Temple's bound with a proved gap for a nine-site piece of the triangular lattice in the Hubbard model

The sites, with one orbital each, lie on a triangular grid:

 1   2   3   4   5
   6   7   8
     9

The 14 nearest-neighbour bonds are 1–2–3–4–5, 6–7–8, 1–6, 2–6, 2–7, 3–7, 3–8, 4–8, 6–9 and 7–9. The Hamiltonian is H = −t Σ hᵢⱼ + Σ εᵢnᵢ + U Σ nᵢ↑nᵢ↓, where hᵢⱼ = Σσ (c†ᵢσ cⱼσ + h.c.) hops along a bond. Here t = 1 and U = 0.75, so energies are in units of t. The site energy εᵢ is 2 on site 3, and 0 elsewhere.

With eight electrons and total spin 0, this finite lattice model has 5,292 multiplets, with energies E₀ ≤ E₁ ≤ …. We bound E₀ from both sides, using only products of the Hamiltonian with vectors.

Bounds are rounded outwards: lower ones (including Temple's ρ) down, and upper ones (the mean energies) up. Differences and percentages come from the printed numbers.

Temple's inequality says that a state with mean energy m and variance σ² gives E₀ ≥ m − σ²/(ρ − m), provided that m < ρ ≤ E₁. It follows from ⟨(H − E₀)(H − ρ)⟩ ≥ 0. A Ritz value for E₁ is an upper bound, so it can't serve as ρ. But the repulsion is positive, so no level Eⱼ falls as U grows, and at U = 0 all are known. The one-electron levels are −3.3638, −1.7966, −0.6967, −0.3329, 0.5565, 1.1838, 1.4498, 1.9765 and 3.0234. Listing their occupations from the lowest up, the free singlets begin:

level | occupations | energy
E₀ | 2222 | −12.3800
E₁ | 22211 | −11.4906
E₂ | 22121 | −11.1268
E₃ | 222101 | −10.8633
E₄ | 22202 | −10.6012
E₅ | 2221001 | −10.5973

The free E₁ gives ρ = −11.491, but at U = 0.75 the best trial state has m = −11.033726, which is above it. So start from E₄ ≥ −10.602 and raise U in steps, with the start and the steps planned from the numerical low spectrum up to the final U. Eⱼ ≥ x means that at most j levels lie below x, so finding i of them in a window under x leaves at most j − i below the window, there and at all larger U. Residuals verify each value to 10⁻⁴ (0.08 s in all, without the planning).

U | known | eigenvalues found below that | conclusion
0.1 | E₄ ≥ −10.602 | −10.6650 | E₃ ≥ −10.666
0.2 | E₃ ≥ −10.666 | −10.7314 | E₂ ≥ −10.732
0.4 | E₂ ≥ −10.732 | −10.73792 | E₁ ≥ −10.739

So ρ = −10.739 is valid at U = 0.75, whereas such a chain from E₂ or E₃ is estimated to end near −11.20 or −11.02. The trial states are Lanczos vectors grown from the free ground singlet, which has Σ⟨nᵢ↑nᵢ↓⟩ = 0.2098 + 0.1778 + 0.0314 + 0.2327 + 0.3619 + 0.1460 + 0.1746 + 0.2087 + 0.3631 = 1.9060, and so m ≈ −12.3800 + 0.75×1.9060. The tridiagonal matrix begins with −10.95, −4.98, −3.52, −1.96, 0.16 on its diagonal and 0.63, 2.64, 3.40, 4.56 beside it. Lehmann's bound is Temple's for the vector of the same Krylov space that makes it highest. Widths are shares of the 0.0830 that m gains in all.

Lanczos steps | m ≥ E₀ | σ² | ρ − m | Temple | width | Lehmann | width
0 | −10.95074 | 0.400 | 0.21174 | −12.84 | 2276% | −12.84 | 2276%
1 | −11.017 | 0.07588 | 0.278 | −11.29 | 329% | −11.25 | 281%
2 | −11.0289 | 0.0215 | 0.2899 | −11.104 | 90% | −11.084 | 66%
3 | −11.031 | 0.00848 | 0.292 | −11.061 | 36% | −11.051 | 24%
4 | −11.0329 | 0.00344 | 0.2939 | −11.045 | 15% | −11.0400 | 8.6%
6 | −11.0335 | 0.000816 | 0.2945 | −11.0363 | 3.4% | −11.0350 | 1.8%
8 | −11.03366 | 0.000283 | 0.29466 | −11.03463 | 1.2% | −11.03405 | 0.47%
10 | −11.033708 | 0.000093 | 0.294708 | −11.03403 | 0.39% | −11.03384 | 0.16%
12 | −11.0337228 | 0.0000226 | 0.2947228 | −11.033800 | 0.093% | −11.033756 | 0.040%
15 | −11.033726 | 0.0000018 | 0.294726 | −11.033733 | 0.0084% | −11.033730 | 0.0048%

Taking E₀ ≈ −11.033726, after one step the upper bound is off by 0.017 and Temple's by 0.26. The inequality allows the admixed states to sit at ρ, 0.295 above E₀, while their typical excitation energy σ²/(m − E₀) is 0.07588/0.017 ≈ 4.5. The numerical E₁ ≈ −10.121 in place of ρ would narrow Temple's last bracket by a factor of 3.10. Temple's last bound is −11.033733, and Lehmann's best gives −11.033730 ≤ E₀ ≤ −11.033726. This singlet is nondegenerate, with the next at least 0.294726 higher.